Casimir inequalities for a spin-½ Heisenberg strip with two sites, one pentagon and one hexagon per cell

Each cell n ∈ ℤ has spins aₙ and bₙ of length ½ (ħ = 1), and

H = Σₙ [3 aₙ·aₙ₊₁ + 2 (aₙ·bₙ₊₁ + bₙ·aₙ₊₂)].

Bound the ground-state energy per cell, e, in exact rationals by adding angular momenta.

Bounds and percentage ranges are rounded outwards (lower ends down, upper ends up), but a fraction's decimal after ≈ is rounded to the nearest. The gap and percentages come from the printed bounds.

Averaged over n, let x = ⟨aₙ·aₙ₊₁⟩ and y = ⟨aₙ·bₙ₊₁ + bₙ·aₙ₊₂⟩/2, so that e = 3x + 4y. A block here is two groups of spins, with one coupling inside each and one between them. The pairs in a group of total length A add up to [A(A + 1) − Σs(s + 1)]/2, and groups of lengths A ≥ B have a scalar product in [−B(A + 1), AB]. A block's lowest level, averaged over its images under the lattice's symmetries, is a linear inequality on the means, and a linear program combines these.

Single bonds give x ≥ −3/4 and y ≥ −3/4, so e ≥ −9/4 − 3 = −21/4 = −5.25.

Blocks of three spins:
- a₁·(a₂ + b₂) ≥ −½×(1 + 1), so x + y ≥ −1 (the last optimum had −3/2).
- b₂·(a₁ + a₄) ≥ −½×(1 + 1), so y ≥ −1/2 (was −3/4).
Then e = 3(x + y) + y ≥ −3 − 1/2 = −7/2 = −3.5. An optimal point is x = −1/2, y = −1/2.

Blocks of four spins:
- a₂·(a₁ + a₃ + b₃) ≥ −½×(3/2 + 1), so 2x + y ≥ −5/4 (was −3/2).
- a₃·(b₁ + a₂ + b₄) ≥ −½×(3/2 + 1), so x + 2y ≥ −5/4 (was −3/2).
Then e = (2/3)(2x + y) + (5/3)(x + 2y) ≥ −5/6 − 25/12 = −35/12 ≈ −2.9167. An optimal point is x = −5/12, y = −5/12.

Blocks of five spins:
- a₃·(b₁ + a₂ + a₄ + b₄) ≥ −½×(2 + 1), so x + y ≥ −3/4 (was −5/6).
Then e = 2(x + y) + (x + 2y) ≥ −3/2 − 5/4 = −11/4 = −2.75. An optimal point is x = −1/4, y = −1/2. Such blocks of six gain nothing in x and y alone.

Bring in the uncoupled p = ⟨aₙ·bₙ + bₙ·aₙ₊₁⟩/2, q = ⟨aₙ·aₙ₊₂⟩, r = ⟨aₙ·bₙ₊₂ + bₙ·aₙ₊₃⟩/2 and t = ⟨bₙ·bₙ₊₃⟩, which must cancel in the end:
- With b₁ + a₂ + a₄ + b₄ of length 0, 1 or 2, 4 a₃·(b₁ + a₂ + a₄ + b₄) + b₁·a₂ + b₁·a₄ + b₁·b₄ + a₂·a₄ + a₂·b₄ + a₄·b₄ is at least 0 − 3/2 = −3/2, −4 − 1/2 = −9/2 or −6 + 3/2 = −9/2, so 8x + 8y + 2p + q + 2r + t ≥ −9/2.
- With a₁ + a₂ of length 0 or 1, −2 b₁·(a₁ + a₂) + a₁·a₂ is at least 0 − 3/4 = −3/4 or −1 + 1/4 = −3/4, so x − 4p ≥ −3/4.
- With b₁ + a₃ of length 0 or 1, −2 a₁·(b₁ + a₃) + b₁·a₃ is at least 0 − 3/4 = −3/4 or −1 + 1/4 = −3/4, so y − 2p − 2q ≥ −3/4.
- (b₁ + a₃ + b₄)² ≥ 3/4 (spin ½ or more) puts its three pairs' sum at or above (3/4 − 3×3/4)/2, so 2y + t ≥ −3/4.
- With b₁ + a₂ of length 0 or 1, −2 b₄·(b₁ + a₂) + b₁·a₂ is at least 0 − 3/4 = −3/4 or −1 + 1/4 = −3/4, so p − 2r − 2t ≥ −3/4.
Then e = (6/17)(8x + 8y + 2p + q + 2r + t) + (3/17)(x − 4p) + (5/17)y + (3/17)(y − 2p − 2q) + (6/17)(2y + t) + (6/17)(p − 2r − 2t) ≥ −27/17 − 9/68 − 5/34 − 9/68 − 9/34 − 9/34 = −43/17 ≈ −2.5294. An optimal point is x = −3/17, y = −1/2, p = 39/272, q = −5/272, r = 107/544, t = 1/4.

All two-group blocks of up to six among seven consecutive spins (ordered a₁, b₁, a₂, …), with 9 unknowns, give e ≥ −2.5244 from 7 inequalities, a separate certificate that is not printed. The uncoupled p, q, r and t were picked with hindsight, by trying subsets of the means in this program's certificate.

From above, take products of blocks in which two groups at full length are coupled to their least total spin. The projection theorem gives the moments, and a bond between blocks has their product. Periods of 1, 2, 3 and 4 cells were searched.
- Single spins, repeated every three cells: point a₁, b₁, b₃ up and a₂, b₂, a₃ down. Then x = (−2×1/4 + 1/4)/3 = −1/12 and y = −1/4, so e ≤ −5/4 = −1.25.
- Pairs, repeated every cell: couple a₁ with b₂ to a singlet, so that ⟨a₁·b₂⟩ = −3/4. Then x = 0 and y = (−3/4 + 0)/2 = −3/8, so e ≤ −3/2 = −1.5.
- Up to five spins, repeated every two cells: couple a₁ + b₃ (spin 1) with a₂ + b₂ (spin 1) to a singlet, so that, for example, ⟨a₁·a₂⟩ = −1/2. Then x = (−1/2 + 0)/2 = −1/4 and y = (−2×1/2 + 2×0)/4 = −1/4, so e ≤ −7/4 = −1.75.

Numerically, locally translation-invariant density matrices on 10 spins certify e ≥ −2.331 (0.6 s for the best cluster tried), and a matrix-product state of bond dimension 32 certifies e ≤ −2.190 (0.6 s). The gap between the rational bounds −2.5244 (from all two-group blocks) and −7/4 is 0.774, about 35% of |e| ≈ 2.190. By the numerical bounds, the rational lower bound's own error is 24 to 44% of that gap.

The matrix-product state has x = −0.2388, y = −0.3685, p = 0.0904, q = −0.0052, r = 0.1470 and t = 0.1649 (uncertified). Its excess over −43/17, which includes its own error, is the sum of each inequality's slack times its multiplier:

inequality | slack | multiplier | product
8x + 8y + 2p + q + 2r + t ≥ −9/2 | 0.2761 | 6/17 | 0.0974
x − 4p ≥ −3/4 | 0.1496 | 3/17 | 0.0264
y ≥ −1/2 | 0.1315 | 5/17 | 0.0387
y − 2p − 2q ≥ −3/4 | 0.2111 | 3/17 | 0.0373
2y + t ≥ −3/4 | 0.1779 | 6/17 | 0.0628
p − 2r − 2t ≥ −3/4 | 0.2166 | 6/17 | 0.0764

These products, from the rounded means, add up to 0.3390.

With coupling J on the y bonds, e = 3x + 2Jy. Keep to coupled pairs. Other blocks then matter too:
- a₂·(a₁ + a₃) ≥ −½×(1 + 1), so x ≥ −1/2.

J | optimal x, y | e ≥
0 to 3/2 | −1/2, −1/4 | −3/2 − (1/2)J
3/2 to 12 | −1/4, −1/2 | −3/4 − J